The head of the 2 ← 0 band of ⁷¹Ga²⁸Si

For the ⁴Σ⁻ state of ⁷¹Ga²⁸Si, with electron spin ignored, let ρ = r/(2.419 Å) > 0 be the scaled bond length and z = 1 − 1/ρ. At rotational quantum number J, in cm⁻¹,

H_J = 0.1436(−d²/dρ² + J(J + 1)/ρ²) + V, V = 170200z² − 185000z³ − 68000z⁴ − 298000z⁵ + 4400000z⁶.

The constant B = 0.1436 belongs to the reduced mass 20.063 u. V was fitted to CCSD(T)/def2-TZVPP energies from 2.17 to 2.87 Å (rms error 0.9 cm⁻¹ about its unrounded minimum) and made to keep a single well outside that range; the rounded numbers define H_J.

Its eigenvalues are E(v, J), v = 0, 1, …. The R branch has lines R(J) = E(2, J + 1) − E(0, J). Find a J at which they stop rising and turn back, and prove it. All claims are about this model, not about experiment.

Bounds, including derived ones, are rounded outwards (lower ones down, upper ones up). Widths come from the rounded bounds, not all of which are printed.

An uncertified grid solution has rotational constants B₀ = 0.143186 and B₂ = 0.141526. With m = J + 1 the lines are then near 617.63 + 0.284712m − 0.00166m², highest at J ≈ 84.8. The centrifugal term −4Dm³, with D = 0.1436²/170200 = 1.21×10⁻⁷, moves this to 81.8, and the grid's own lines peak at J = 82. A proof needs opposite signs for

R(82) − R(81) = E(2, 83) − E(2, 82) − E(0, 82) + E(0, 81),
R(83) − R(82) = E(2, 84) − E(2, 83) − E(0, 83) + E(0, 82).

Upper bounds alone decide neither. Sharp lower bounds up to v = 2 need a rough one on v = 3. Sturm's theorem gives V ≥ 132000z² on z < 1. This Kratzer potential has the exact levels 132000·(1 − g/n²), with g = 132000/0.1436 = 919220.056 and n = v + ½ + √(g + (J + ½)²). Hence E(3, 81) ≥ 1895.2 (n = 965.717390), E(3, 82) ≥ 1918.1 (n = 965.802606), E(3, 83) ≥ 1941.3 (n = 965.888854) and E(3, 84) ≥ 1964.8 (n = 965.976133).

At J = 83, the 3 functions ρ^(1074.8 + k) exp(−1063ρ), k = 0, 1, 2, have Ritz values θ = 1148.451, 1452.826, 1754.699, rounded up. The residuals (H − θᵢ)φᵢ of the Ritz vectors have the Gram matrix

G ≈ [20.495, −6.2560, 2.0253; −6.2560, 83.195, −25.052; 2.0253, −25.052, 202.42].

The distances to 1941.3 are d = 792.85, 488.47, 186.60. Lehmann's lower bounds are the eigenvalues of the matrix form of Temple's formula,

θᵢδᵢⱼ − Gᵢⱼ/√(dᵢdⱼ) ≈ [1148.425, 0.010, −0.005; 0.010, 1452.655, 0.083; −0.005, 0.083, 1753.614],

namely E(0, 83) ≥ 1148.424, E(1, 83) ≥ 1452.655 and E(2, 83) ≥ 1753.614.

The table's first two rows take their upper bounds from ρ^1074.8 to ρ^1076.8, times exp(−1063ρ), and each later row adds one power at either end. Widths of enclosures are relative to 2B = 0.2872, the spacing of lines near the band's origin. Bounds that are not printed are kept to 7 decimals. Lehmann's times leave out optimizing the Kratzer potential and the exponents.

lower bounds | width of E(0, 83) | width of E(2, 83) | R(82) − R(81) | R(83) − R(82) | time
Kratzer | 6530% | 28900% | [−102, 102] | [−102, 102] | 300 ms
Lehmann, 3 functions | 9.4% | 378% | [−1.2, 1.2] | [−1.2, 1.2] | 50 ms
Lehmann, 5 functions | 0.0053% | 369% | [−1.1, 1.1] | [−1.1, 1.1] | 30 ms
Lehmann, 7 functions | 0.00017% | 0.40% | [−0.0007, 0.0017] | [−0.0042, −0.0018] | 40 ms
Lehmann, 9 functions | 3.5×10⁻⁵% | 0.0053% | [0.000516, 0.000545] | [−0.003064, −0.003029] | 40 ms
Lehmann, 11 functions | 3.5×10⁻⁵% | 0.00024% | [0.0005305, 0.0005321] | [−0.0030460, −0.0030443] | 50 ms

Both signs are first decided with 9 functions. The last row gives

J | E(0, J) | E(2, J + 1) | R(J)
81 | [1101.7223089, 1101.7223090] | [1731.2625259, 1731.2625266] | [629.5402169, 629.5402177]
82 | [1124.9372302, 1124.9372303] | [1754.4779785, 1754.4779792] | [629.5407482, 629.5407490]
83 | [1148.4286071, 1148.4286072] | [1777.9663102, 1777.9663110] | [629.5377030, 629.5377039]

So the R branch of ⁷¹Ga²⁸Si turns back at J = 82, about 11.9 cm⁻¹ above the band's origin. The rigid estimate 84.8 is 3 lines too late, and the corrected one, 81.8, names the right line.

Gaps and ratios use the printed bounds unless stated. Intermediate decimals and uncertified values are each rounded from full precision, but the formula for the lines and both estimates of J use the printed constants.